Contact forces on a line: energy bounds for AAB, ABB and AABB with masses 3 : 2

Particles on a continuous line, at zero total momentum, have H = Σpᵢ²/2mᵢ − Σgᵢⱼ δ(xᵢ − xⱼ), with ħ = 1, masses m_A = 3 and m_B = 2, and couplings g_AA = 1, g_AB = 3 and g_BB = 1. Like particles are bosons. Bound the bottom E of the spectrum of AAB, ABB and AABB, and test its stability.

Bounds given as decimals are rounded outwards (lower ones down, upper ones up), and decimal values of ε down. Percentages come from the printed numbers.

Pairs. If the kinetic energy is shared out as Σaᵢⱼpᵢⱼ², with pᵢⱼ conjugate to xᵢ − xⱼ, each attractive pair contributes at least −g²/4a. With μ the reduced mass, the naive a = 1/[2μ(N − 1)], for N particles, drops the pairs' overall motion, and Hall and Post's a = (mᵢ + mⱼ)/(2μΣm) does not. Their optimized version also mixes spectators' momenta into each pᵢⱼ (particles are numbered alphabetically). Percentages are gaps to the best upper bound, relative to its size.
For AAB, the attractive pairs AA and AB get a = (1/6, 5/24) and E ≥ −3/2 + 2 × (−54/5) = −231/10 (61%), or a = (1/4, 25/96) and E ≥ −1 + 2 × (−216/25) = −457/25 (27%). With p₁₂ = (p₁ − p₂)/2 and p₁₃ = (p₁ − p₃)/2 − (1/14)p₂, the shares can be a = (0.12000, 0.32666), rounded down, and E ≥ −15.86 (10%).
For ABB, the attractive pairs AB and BB get a = (5/24, 1/4) and E ≥ 2 × (−54/5) − 1 = −113/5 (68%), or a = (25/84, 2/7) and E ≥ 2 × (−189/25) − 7/8 ≥ −16.00 (19%). With p₁₂ = (p₁ − p₂)/2 + (3/14)p₃ and p₂₃ = (p₂ − p₃)/2, the shares can be a = (0.35288, 0.13991), rounded down, and E ≥ −14.54 (8.0%).
For AABB, the attractive pairs AA, AB and BB get a = (1/9, 5/36, 1/6) and E ≥ −9/4 + 4 × (−81/5) − 3/2 = −1371/20 (101%), or a = (1/5, 5/24, 1/5) and E ≥ −5/4 + 4 × (−54/5) − 5/4 = −457/10 (34%). With p₁₂ = (p₁ − p₂)/2, p₁₃ = (p₁ − p₃)/2 + (1/66)p₂ + (4/33)p₄ and p₃₄ = (p₃ − p₄)/2, the shares can be a = (0.08819, 0.2607, 0.09757), rounded down, and E ≥ −39.92 (17%).

Orderings. Cut space into the orderings of the particles, and split each contact's g into shares y and y′ for the two orderings that meet there. In one ordering, give the particles numbers u that step up by y from left to right. Completing the squares |∂ᵢΨ + 2mᵢuᵢΨ|², with Σmu shifted to 0, absorbs those shares and leaves the energy ε = −2[Σmu² − (Σmu)²/Σm], so E ≥ min ε. One choice is y = g/2. Another is Barta's, 2mᵢuᵢ = −∂ᵢ ln ψ for ψ = exp(−Σκᵢⱼ|xᵢ − xⱼ|) with κ = μg, and then ε is ψ's local energy. Mirror images are counted together.
For AAB, κ = 3/2 (AA) and 18/5 (AB).
ordering | ε for y = g/2 | 2mu from ψ | its ε
AAB | −159/16 | −51/10, −21/10, 36/5 | −18.03
ABA | −27 | −51/10, 0, 51/10 | −8.67
Halving is limited by ABA, where u = (0, 3/2, 3) and E ≥ −2[63/2 − 12²/8] = −27 (88%). Barta's choice is limited by AAB, and gives E ≥ −18.03 (25%).
For ABB, κ = 18/5 (AB) and 1 (BB).
ordering | ε for y = g/2 | 2mu from ψ | its ε
ABB | −11 | −36/5, 13/5, 23/5 | −781/50
BAB | −18 | −23/5, 0, 23/5 | −529/50
Halving is limited by BAB, where u = (0, 3/2, 3) and E ≥ −2[99/4 − (21/2)²/7] = −18 (34%). Barta's choice is limited by ABB, and gives E ≥ −781/50 (16%).
For AABB, κ = 3/2 (AA), 18/5 (AB) and 1 (BB).
ordering | ε for y = g/2 | 2mu from ψ | its ε
AABB | −409/20 | −87/10, −57/10, 31/5, 41/5 | −889/20
ABAB | −279/5 | −87/10, −1, 3/2, 41/5 | −601/20
ABBA | −149/4 | −87/10, −1, 1, 87/10 | −25.73
BAAB | −101/4 | −41/5, −3/2, 3/2, 41/5 | −34.37
Halving is limited by ABAB, where u = (0, 3/2, 3, 9/2) and E ≥ −2[72 − 21²/10] = −279/5 (64%). Barta's choice is limited by AABB, and gives E ≥ −889/20 (31%).

Best shares. Maximizing min ε, with y + y′ ≥ g at each contact, is a convex problem, whose solution is rounded here. The last column compares its multipliers with the orderings' probabilities in the best one-term trial state, each rounded so that they add up to 1. For AAB:
ordering | y | ε | probability
AAB | 0.5, 1.9 | −14.62 | 0.673 / 0.618
ABA | 1.1, 1.1 | −14.52 | 0.327 / 0.382
So E ≥ −14.62, and with six decimals in y, E ≥ −14.59 (1.5%, 0.06 s).
For ABB:
ordering | y | ε | probability
ABB | 1.7, 0.5 | −13.54 | 0.609 / 0.582
BAB | 1.3, 1.3 | −13.52 | 0.391 / 0.418
So E ≥ −13.54, and with six decimals in y, E ≥ −13.531 (0.46%, 0.01 s).
For AABB:
ordering | y | ε | probability
AABB | 0.5, 2.122, 0.5 | −34.25 | 0.308 / 0.262
ABAB | 1.204, 0.878, 1.573 | −34.28 | 0.347 / 0.368
ABBA | 1.427, 0.5, 1.427 | −34.25 | 0.142 / 0.164
BAAB | 1.796, 0.5, 1.796 | −34.24 | 0.203 / 0.206
So E ≥ −34.28, and with six decimals in y, E ≥ −34.26 (0.59%, 0.02 s).

Upper bounds. The state exp(−Σ c × gap between neighbours) is continuous if each rate c depends only on the two groups that the gap separates, and an ordering then has weight Π1/c, as does its mirror image.
For AAB, ψ has c = 51/10 (A|AB) and 36/5 (B|AA), and the weighted mean of its unrounded ε gives E ≤ −14.15. Rates (5.5, 6.8) give −14.32, and a sum of six such terms gives −14.38 (0.2 s).
For ABB, ψ has c = 36/5 (A|BB) and 23/5 (B|AB), and the weighted mean of its ε gives E ≤ −13.40. Rates (6.9, 4.8) give −13.453, and a sum of six such terms gives −13.469 (0.2 s).
For AABB, ψ has c = 87/10 (A|ABB), 41/5 (B|AAB), 72/5 (AA|BB) and 97/10 (AB|AB), and the weighted mean of its unrounded ε gives E ≤ −33.77. Rates (9.1, 8.1, 14, 10) give −33.93, and a sum of six such terms gives −34.06 (1.5 s).

Result. The same method bounds the fragments, whose energies are the break-up thresholds. For AAB, −14.59 ≤ E ≤ −14.38. The thresholds obey E(AB) ≥ −27/5 and E(AA) ≥ −3/4, so AAB is stable by at least 8.9. For ABB, −13.531 ≤ E ≤ −13.469. The thresholds obey E(AB) ≥ −27/5 and E(BB) ≥ −1/2, so ABB is stable by at least 8.0. For AABB, −34.26 ≤ E ≤ −34.06. The thresholds obey E(AAB) ≥ −14.59, E(ABB) ≥ −13.54, E(AB) + E(AB) ≥ −10.80 and E(BB) + E(AA) ≥ −1.25, so AABB is stable by at least 19.